Weighted clusters for the spin-1/2 Heisenberg model on the simplex-decorated NbO net, J = (1, 0.5, 0.4)

Spins 1/2 sit on the infinite NbO net with every site replaced by a fully connected group of sites, one for each of its bonds. Its 3D cell has twelve sites (A1 to A12), and A7(−1,−1,0) is A7 shifted by (−1,−1,0) cells. Each cell's 24 bonds form three symmetry classes:
class 1, J₁ = 1: A1–A3, A1–A4, A2–A3, A2–A4, A5–A6, A5–A8, A6–A7, A7–A8, A9–A10, A9–A12, A10–A11, A11–A12 (making squares)
class 2, J₂ = 0.5: A1–A2, A3–A4, A5–A7, A6–A8, A9–A11, A10–A12 (making dimers)
class 3, J₃ = 0.4: A1–A7(−1,−1,0), A2–A5, A3–A9, A4–A11(−1,0,−1), A6–A10(0,1,0), A8–A12(0,0,−1) (making dimers)
H = Σ J Sᵢ·Sⱼ counts each bond once, with ħ = 1. Bound the ground-state energy per site, e.

Bounds are rounded outwards (lower ones down, upper ones up), and a tiny safety margin can shift even round values. Unless stated otherwise, gaps and percentages come from the printed numbers.

Let c₁, c₂, c₃ be the means of ⟨S·S⟩ over each class. Then e = c₁ + 0.25 c₂ + 0.2 c₃. Adding angular momenta shows 2c₁ ≥ −1 on a two-arm star (A1, A3, A4), 2c₁ + c₃ ≥ −5/4 on a three-arm star (A1, A3, A4, A7(−1,−1,0)) and 2c₁ + c₂ ≥ −3/4 on a triangle (A1, A2, A4). Multiplying by 0.05, 0.2 and 0.25 and summing gives e ≥ −0.4875.

Any state bounds e from above. These repeat a unit along the given cell vectors, perhaps with commuting or disjoint gates on top, so that interval arithmetic can evaluate them on the infinite lattice.
optimized unit | repeated by | e ≤
twelve unentangled spins | (1,0,0) (0,1,0) (0,0,1) | −0.2375 + 10⁻⁶
twelve spins with 24 commuting gates exp(−iθSᶻSᶻ), one a bond, in local axes | (1,0,0) (0,1,0) (0,0,1) | −0.3770
two 12-site clusters | (1,1,0) (1,0,1) (0,1,1) | −0.4398
one 12-site cluster joined by three 4-site gates | (1,0,0) (0,1,0) (0,0,1) | −0.4423

For Anderson's cluster bound, spread one cell's total couplings, 12 for c₁, 3 for c₂ and 2.4 for c₃, over the matching terms in a cluster, to make an operator W. Averaged over its symmetry copies, ⟨W⟩ = 12e in the ground state, so e ≥ λ/12 for its lowest eigenvalue λ. The weights can be tuned, and other terms added with weights that cancel over equivalent places, since neither changes that average. These are six of 50 clusters tried with tuned weights, each the best trade-off of bound and simplicity in its size range, except IV, picked as a weaker contrast:
I, a class-2 bond with its four neighbours: A1, A2, A3, A4, A5, A7(−1,−1,0)
II, a class-2 bond with its four neighbours and two further sites: A1, A2, A3, A4, A5, A7(−1,−1,0), A7, A5(−1,−1,0)
III, A1 with its four neighbours and six further sites: A1, A7(−1,−1,0), A2, A5(−1,−1,0), A5, A3, A4, A6(−1,−1,0), A8(−1,−1,0), A9, A11(−1,0,−1)
IV, a class-2 bond with its four neighbours and six further sites: A1, A2, A3, A4, A5, A7(−1,−1,0), A7, A5(−1,−1,0), A6, A8, A6(−1,−1,0), A8(−1,−1,0)
V, A1 with its four neighbours and eight further sites: A1, A7(−1,−1,0), A2, A5(−1,−1,0), A5, A3, A4, A6(−1,−1,0), A8(−1,−1,0), A9, A11(−1,0,−1), A6, A8
VI, a tetrahedron with its four neighbours and eight further sites: A1, A2, A3, A4, A5, A9, A7(−1,−1,0), A11(−1,0,−1), A6, A8, A10, A12, A6(−1,−1,0), A8(−1,−1,0), A10(−1,0,−1), A12(−1,0,−1)

The table has certified lower bounds on e, with the number of free weights in brackets. The gap is from a row's best bound to the best trial state's energy, relative to that energy's magnitude, 0.4423.
cluster | sites | bonds by class | equal weights | tuned weights | added pair terms | added four-site terms | gap | seconds
I | 6 | 4+2+2 | −0.4559 | −0.4542 (1) | none free | none free | 2.7% | <0.1
II | 8 | 4+4+2 | −0.5746 | −0.4538 (2) | −0.4524 (3) | none free | 2.3% | 0.2
III | 11 | 8+4+4 | −0.4614 | −0.4490 (8) | −0.4462 (18) | −0.4461 (132) | 0.86% | 20
IV | 12 | 12+6+2 | −0.4620 | −0.4507 (5) | −0.4506 (8) | −0.4506 (46) | 1.9% | 3
V | 13 | 10+5+4 | −0.4560 | −0.4472 (10) | −0.4461 (25) | not run | 0.86% | 2
VI | 16 | 12+6+4 | −0.4513 | −0.4469 (2) | −0.4469 (3) | not run | 1.0% | 10
On III, tuned weights close 65% of the gap from −0.4614, added pair terms 15% and added four-site terms 0.52%. The 11 sites of III beat the 12 of IV by 0.0045.

Number the sites of V from 1 to 13. Each row's terms share its weight evenly.
for | terms | equal weight | mean in a ground state of that W | tuned weight
c₁ | 1–6, 1–7 | 2.4 | −0.454 | 5.237
c₁ | 2–8, 2–9 | 2.4 | −0.491 | 1.066
c₁ | 3–6, 3–7 | 2.4 | −0.449 | 4.951
c₁ | 4–8, 4–9 | 2.4 | −0.500 | 0.097
c₁ | 5–12, 5–13 | 2.4 | −0.492 | 0.649
c₂ | 1–3 | 0.6 | 0.243 | 0.423
c₂ | 2–4 | 0.6 | 0.246 | −0.342
c₂ | 6–7 | 0.6 | 0.227 | 2.125
c₂ | 8–9 | 0.6 | 0.250 | 0.515
c₂ | 12–13 | 0.6 | 0.250 | 0.279
c₃ | 1–2 | 0.6 | −0.108 | 0.846
c₃ | 3–5 | 0.6 | −0.135 | 0.662
c₃ | 6–10, 7–11 | 1.2 | −0.275 | 0.892
Equal weights let c₁ be −0.500 on 4–8 but −0.449 on the equivalent 3–6. Tuning gives these two terms the weights 0.049 and 2.5, and both means become −0.487 in a mixture of the tuned W's lowest states. For total Sᶻ = 1/2, 3/2, 5/2, 7/2, 9/2, W's lowest levels are −5.3655, −5.3655, −5.2663, −4.7722, −3.9734, and no other sector goes below the least of them. With these rounded weights, interval Cholesky factorization proves W ≥ −5.3656, so e ≥ −0.4472.

That optimum still tells apart operators that the lattice makes equivalent. Added terms equalize the sets (a) and (b) in turn, each the best of up to four tried, using two of the 15 further free weights.
set | added terms | mean just before its turn | weight
(a) | S·S on 2–5 | 0.042 | −0.04
(a) | S·S on 10–11 | 0.246 | 0.04
(b) | S·S on 8–10, 8–11, 9–10, 9–11 | 0.077 | −0.06
(b) | S·S on 10–12, 10–13, 11–12, 11–13 | 0.155 | 0.06
The 13 earlier weights are now 5.07, 1.08, 4.99, 0.29, 0.57, 0.95, −0.04, 1.25, 0.62, 0.22, 0.71, 0.63, 1.06. With this rounding, W ≥ −5.3547, so e ≥ −0.4463, a gain of 0.0009. With unrounded weights, the two steps bring 63% and 37% of the gain. The table's −0.4461 comes from a separate certificate, with all 25 free weights tuned to seven decimals.

The best lower bound is the table's entry for III with added four-site terms, whose certificate isn't printed. So −0.4461 ≤ e ≤ −0.4423, which is 0.2048 to 0.2086 below the unentangled state's −0.2375. Diagonalizing 12 sites with periods (1,0,0) (0,1,0) (0,0,1) gives an uncertified −0.4474, which the lower bound rules out for the infinite lattice.
uncertified mean | optimum of cluster III | best trial state | difference × coefficient in e
c₁ | −0.4879 | −0.4938 | −0.0059
c₂ | 0.2464 | 0.2463 | −0.00003
c₃ | −0.0984 | −0.0504 | 0.0096
The last column adds up to 0.0037, which differs from cluster III's gap of 0.0038 owing to rounding.

Retuning cluster V, without added terms, at other values of J₃ gives these bounds, beside its uncertified means:
J₃ | e ≥ | c₁ | c₂ | c₃
−0.2 | −0.4394 | −0.50 | 0.25 | 0.04
0 | −0.4376 | −0.50 | 0.25 | 0.00
0.2 | −0.4397 | −0.50 | 0.25 | −0.04
0.6 | −0.4621 | −0.46 | 0.24 | −0.19
0.8 | −0.4867 | −0.42 | 0.22 | −0.30
1.2 | −0.5672 | −0.30 | 0.14 | −0.50
Used as a trial state at another J₃, the original ground state has energy e + (0.5 c₃)(J₃ − 0.4), which can't be below that row's bound. Since e ≤ −0.4423, J₃ = 0.6 gives c₃ ≥ (−0.4621 + 0.4423)/0.1 ≥ −0.198 and J₃ = 0.2 gives c₃ ≤ (−0.4397 + 0.4423)/(−0.1) ≤ −0.026.